Random springs in a harmonic plane of coupled ladders: the zero-point energy

Atoms of mass 1 on the infinite plane of coupled ladders (a square lattice whose horizontal bonds are, column by column, rungs and links) have one displacement x each. A site has 2 leg bonds, 1 rung bond and 1 link bond. A bond costs ½K(x_i − x_j)², with K = 2 (leg), 1 (rung) and 1 (link). Independently, with probability 2/3, each leg bond has its stiffness multiplied by 3.
Bound the quantum ground-state energy per atom, e, with ħ = 1.

Bounds and ranges, including those in percent, are rounded outwards (lower ends down, upper ends up). Gaps and other percentages come from the printed bounds.

Let ξ = 1 or 3 be the factor on a leg bond's stiffness, so that ξ_k = ⟨ξᵏ⟩ = 7/3, 19/3, 55/3, 163/3. With D the force-constant matrix in mass-weighted coordinates, e = ½ tr √D per atom. This is 1.16810 to 1.16815 if every ξ = 1, and 1.75105 to 1.75114 if every ξ = 3. It is jointly concave in the ξ's and, as a trace norm, jointly convex in their square roots. By Jensen's inequality, the uniform crystal with ξ = 7/3 gives e ≤ 1.5831, and that with ξ = 2.214 ≤ ⟨√ξ⟩² gives e ≥ 1.5508. Raising one ξ lowers D^(−1/2), and with it the slope of e in any other, so e is also concave in the probability. Two pure domains thus give e ≥ 1/3 × 1.16810 + 2/3 × 1.75105 ≥ 1.5567.

At most μ₀ = 1 mode per atom can have ω > 0. The moments μ_k = tr Dᵏ per atom are sums over closed walks on the springs. Staying on one has the weight K(1/m_i + 1/m_j), and stepping to another at the same atom ±K/m. Using one leg bond j times brings a factor ξ_j:
μ₁ = 2 + 4ξ₁ = 34/3
μ₂ = 6 + 16ξ₁ + 16ξ₂ + 8ξ₁² = 1694/9
μ₃ = 20 + 72ξ₁ + 96ξ₂ + 48ξ₁² + 64ξ₃ + 96ξ₁ξ₂ = 10948/3
μ₄ = 70 + 320ξ₁ + 512ξ₂ + 352ξ₁² + 512ξ₃ + 768ξ₁ξ₂ + 256ξ₄ + 512ξ₁ξ₃ + 288ξ₂² + 64ξ₁²ξ₂ = 2059618/27

Now 2e sums ω over the modes, and μ_k sums ω²ᵏ. By Hölder's inequality, e ≤ ½√(μ₀μ₁) ≤ 1.6833 and e ≥ ½√(μ₁³/μ₂) ≥ 1.3905. Polynomials that are nonnegative for ω ≥ 0 and have no odd power beyond ω, summed over the modes, do better:
(ω − 2)²(ω − 5)²(ω² + 14ω + 59) = ω⁶ − 68ω⁴ + 2211ω² − 6860ω + 5900 ≥ 0, so 13720e ≤ 5900μ₀ + 2211μ₁ − 68μ₂ + μ₃, or e ≤ 1.5896.
ω(ω − 3)²(ω − 5)²(79ω³ + 1264ω² + 7201ω + 15360) = 79ω⁸ − 5597ω⁶ + 145549ω⁴ − 2066175ω² + 3456000ω ≥ 0, so 6912000e ≥ 2066175μ₁ − 145549μ₂ + 5597μ₃ − 79μ₄, or e ≥ 1.5075.

Such polynomials with n double roots need the moments up to μ_2n, and the best roots are Gauss nodes. The moments are exact, from an expansion in the fluctuations of ξ with the listed number of terms.
n | μ_2n/μ_(2n−1) | terms | e ≥ | e ≤ | gap/upper bound | seconds from n − 1 to n
2 | 20.9 | 48 | 1.514 | 1.583 | 4.4% | 0.001
3 | 22.5 | 214 | 1.5440 | 1.5699 | 1.6% | 0.001
4 | 23.3 | 892 | 1.5533 | 1.5662 | 0.82% | 0.003
5 | 23.9 | 3572 | 1.5573 | 1.5647 | 0.47% | 0.008
6 | 24.3 | 13984 | 1.5593 | 1.5639 | 0.29% | 0.03
8 | 24.8 | 205489 | 1.56121 | 1.56327 | 0.13% | 1
10 | 25.1 | 2921240 | 1.56191 | 1.56305 | 0.073% | 18
In all, 1.56191 ≤ e ≤ 1.56305.

The random mixture lies 0.32% to 0.41% above two pure domains. At other probabilities, with n = 9:
probability | μ₁ | μ₂ | e ≥ | e ≤ | excess over domains
0.1 | 6.8 | 65.52 | 1.22754 | 1.22908 | 0.08% to 0.22%
0.25 | 8 | 96 | 1.31747 | 1.31910 | 0.2% to 0.5%
0.5 | 10 | 150 | 1.46503 | 1.46662 | 0.3% to 0.5%
0.75 | 12 | 208 | 1.60935 | 1.61082 | 0.24% to 0.35%
0.9 | 13.2 | 244.72 | 1.69425 | 1.69564 | 0.08% to 0.18%